Three quarks of masses 3, 8 and 15 with a Coulomb strength of 1/4

In the 3D continuum (ħ = 1), with no exchange symmetry imposed, H = p₁²/6 + p₂²/16 + p₃²/30 + Σ (rᵢⱼ − 1/(4rᵢⱼ)). Bound the lowest energy E at zero total momentum.

Final and intermediate bounds are rounded outwards (lower ones down, upper ones up), with their coefficients rounded in the safe direction. Gaps come from the printed numbers.

1. Sharing the kinetic energy. Each of these momenta is conjugate to its pair's separation, and is squared using p₁ + p₂ + p₃ = 0:
k₁₂ = 2p₁/3 − p₂/3, k₁₂² = 2p₁²/3 + p₂²/3 − 2p₃²/9
k₁₃ = 3p₁/4 − p₃/4, k₁₃² = 3p₁²/4 − 3p₂²/16 + p₃²/4
k₂₃ = 0.6p₂ − 0.4p₃, k₂₃² = −0.24p₁² + 0.6p₂² + 0.4p₃²
The kinetic energy is at least 0.129k₁₂² + 0.13k₁₃² + 0.0731k₂₃², term by term:
p₁²: (2/3)·0.129 + (3/4)·0.13 − 0.24·0.0731 ≤ 1/6
p₂²: (1/3)·0.129 − (3/16)·0.13 + 0.6·0.0731 ≤ 1/16
p₃²: −(2/9)·0.129 + (1/4)·0.13 + 0.4·0.0731 ≤ 1/30

2. The pairs. H is at least the sum of three pair Hamiltonians, each its ak² plus its potential. If φu > 0 and Q = r(h − ε)(φu)/φ ≥ 0, then h ≥ ε, by Barta's inequality. The polynomial u is the series solution of Q = 0, cut off and rounded down.
As 0.129 ≥ 1/7.76, pair 12 is at least h/7.76, with h = −∇² − 1.94/r + 7.76r.
ε = 5.42, φ = exp(−4.3r): Q = −ru″ − (2 − 8.6r)u′ + (6.66 − 23.91r + 7.76r²)u.
Then u = 1 + 3.33r + 4.484r² + 2.927r³ gives Q ≥ 0.0018r + 0.00394r² + 13.638r³ − 35.189r⁴ + 22.713r⁵ ≥ 0, as 35.189² ≤ 4·13.638·22.713.
As 0.13 ≥ 1/7.70, pair 13 is at least h/7.70, with h = −∇² − 1.925/r + 7.70r.
ε = 5.41, φ = exp(−4.2r): Q = −ru″ − (2 − 8.4r)u′ + (6.475 − 23.05r + 7.7r²)u.
Then u = 1 + 3.237r + 4.183r² + 2.537r³ gives Q ≥ 0.001 + 0.002375r + 0.002475r² + 8.8662r³ − 26.269r⁴ + 19.534r⁵ ≥ 0, as 26.269² ≤ 4·8.8662·19.534.
As 0.0731 ≥ 1/13.7, pair 23 is at least h/13.7, with h = −∇² − 3.425/r + 13.7r.
ε = 5.03, φ = exp(−5.4r): Q = −ru″ − (2 − 10.8r)u′ + (7.375 − 34.19r + 13.7r²)u.
Then u = 1 + 3.68r + 5.44r² + 3.79r³ gives Q ≥ 0.015 + 0.054r + 0.0248r² + 15.16r³ − 55.06r⁴ + 51.92r⁵ ≥ 0, as 55.06² ≤ 4·15.16·51.92.
So E ≥ 5.42/7.76 + 5.41/7.70 + 5.03/13.7 ≥ 1.768.

3. A Gaussian. Take ψ = exp(−(2r₁₂² + 3r₁₃² + 6r₂₃²)/2), and read its coefficients as conductances, with Laplacian
L = [5, −2, −3; −2, 8, −6; −3, −6, 9].
With node 3 grounded, its inverse is [8, 2; 2, 5]/36.
The resistances Rᵢⱼ are 9 (12), 8 (13) and 5 (23), over 36. Each component of rᵢⱼ has the variance Rᵢⱼ/2, so ⟨r⟩ = 2√(R/π) and ⟨1/r⟩ = 2/√(πR), while ⟨pᵢ²⟩ = 3Lᵢᵢ/2. The kinetic energy is (3/4)(5/3 + 8/8 + 9/15) = 2.45, Σ⟨1/r⟩ = 2√(36/π)·(1/√9 + 1/√8 + 1/√5) ≥ 7.6781, and Σ⟨r⟩ = 2(√9 + √8 + √5)/√(36π) ≤ 1.5167.

4. The upper bound. Stretching that state by t gives ⟨H⟩ ≤ 2.45/t² + 1.5167t − 1.9195/t. At t = 1.2, E ≤ 1.922.

Result: 1.768 ≤ E ≤ 1.922. The gap is 9.1% of the trial state's kinetic energy, 2.45/1.2² ≈ 1.70. Exact pair levels, which guided each ε, would give 1.821, and a basis of Gaussians gives 1.856 (both uncertified).

Second case. With no exchange symmetry imposed, H = p₁²/6 + p₂²/16 + p₃²/30 + Σ (rᵢⱼ − 0.4/rᵢⱼ).

1. Sharing the kinetic energy.
k₁₂ = 0.7p₁ − 0.3p₂, k₁₂² = 0.7p₁² + 0.3p₂² − 0.21p₃²
k₁₃ = 3p₁/4 − p₃/4, k₁₃² = 3p₁²/4 − 3p₂²/16 + p₃²/4
k₂₃ = 0.6p₂ − 0.4p₃, k₂₃² = −0.24p₁² + 0.6p₂² + 0.4p₃²
The kinetic energy is at least 0.132k₁₂² + 0.122k₁₃² + 0.0762k₂₃², term by term:
p₁²: 0.7·0.132 + (3/4)·0.122 − 0.24·0.0762 ≤ 1/6
p₂²: 0.3·0.132 − (3/16)·0.122 + 0.6·0.0762 ≤ 1/16
p₃²: −0.21·0.132 + (1/4)·0.122 + 0.4·0.0762 ≤ 1/30

2. The pairs.
As 0.132 ≥ 1/7.58, pair 12 is at least h/7.58, with h = −∇² − 3.032/r + 7.58r.
ε = 2.77, φ = exp(−3.9r): Q = −ru″ − (2 − 7.8r)u′ + (4.768 − 17.98r + 7.58r²)u.
Then u = 1 + 2.384r + 1.997r² gives Q ≥ 0.000112r + 5.3905r² − 17.836r³ + 15.137r⁴ ≥ 0, as 17.836² ≤ 4·5.3905·15.137.
As 0.122 ≥ 1/8.20, pair 13 is at least h/8.20, with h = −∇² − 3.28/r + 8.20r.
ε = 2.50, φ = exp(−4r): Q = −ru″ − (2 − 8r)u′ + (4.72 − 18.5r + 8.2r²)u.
Then u = 1 + 2.36r + 1.91r² gives Q ≥ 0.0592r + 4.115r² − 15.99r³ + 15.66r⁴ ≥ 0, as 15.99² ≤ 4·4.115·15.66.
As 0.0762 ≥ 1/13.2, pair 23 is at least h/13.2, with h = −∇² − 5.28/r + 13.2r.
ε = −1.01, φ = exp(−5.2r): Q = −ru″ − (2 − 10.4r)u′ + (5.12 − 26.03r + 13.2r²)u.
Then u = 1 + 2.56r + 2.28r² gives Q ≥ 0.0212r + 5.660r² − 25.56r³ + 30.09r⁴ ≥ 0, as 25.56² ≤ 4·5.660·30.09.
So E ≥ 2.77/7.58 + 2.50/8.20 − 1.01/13.2 ≥ 0.593.

3. A Gaussian. Take ψ = exp(−(2r₁₂² + 3r₁₃² + 7r₂₃²)/2), and read its coefficients as conductances, with Laplacian
L = [5, −2, −3; −2, 9, −7; −3, −7, 10].
With node 3 grounded, its inverse is [9, 2; 2, 5]/41.
The resistances Rᵢⱼ are 10 (12), 9 (13) and 5 (23), over 41. The kinetic energy is (3/4)(5/3 + 9/8 + 10/15) = 83/32, Σ⟨1/r⟩ = 2√(41/π)·(1/√10 + 1/√9 + 1/√5) ≥ 7.9243, and Σ⟨r⟩ = 2(√10 + √9 + √5)/√(41π) ≤ 1.4800.

4. The upper bound. Stretching that state by t gives ⟨H⟩ ≤ 83/(32t²) + 1.48t − 3.1697/t. At t = 1.07, E ≤ 0.887.

Result: 0.593 ≤ E ≤ 0.887. The gap is 13.0% of the trial state's kinetic energy, (83/32)/1.07² ≈ 2.27. Exact pair levels would give 0.679, and a basis of Gaussians gives 0.746 (both uncertified).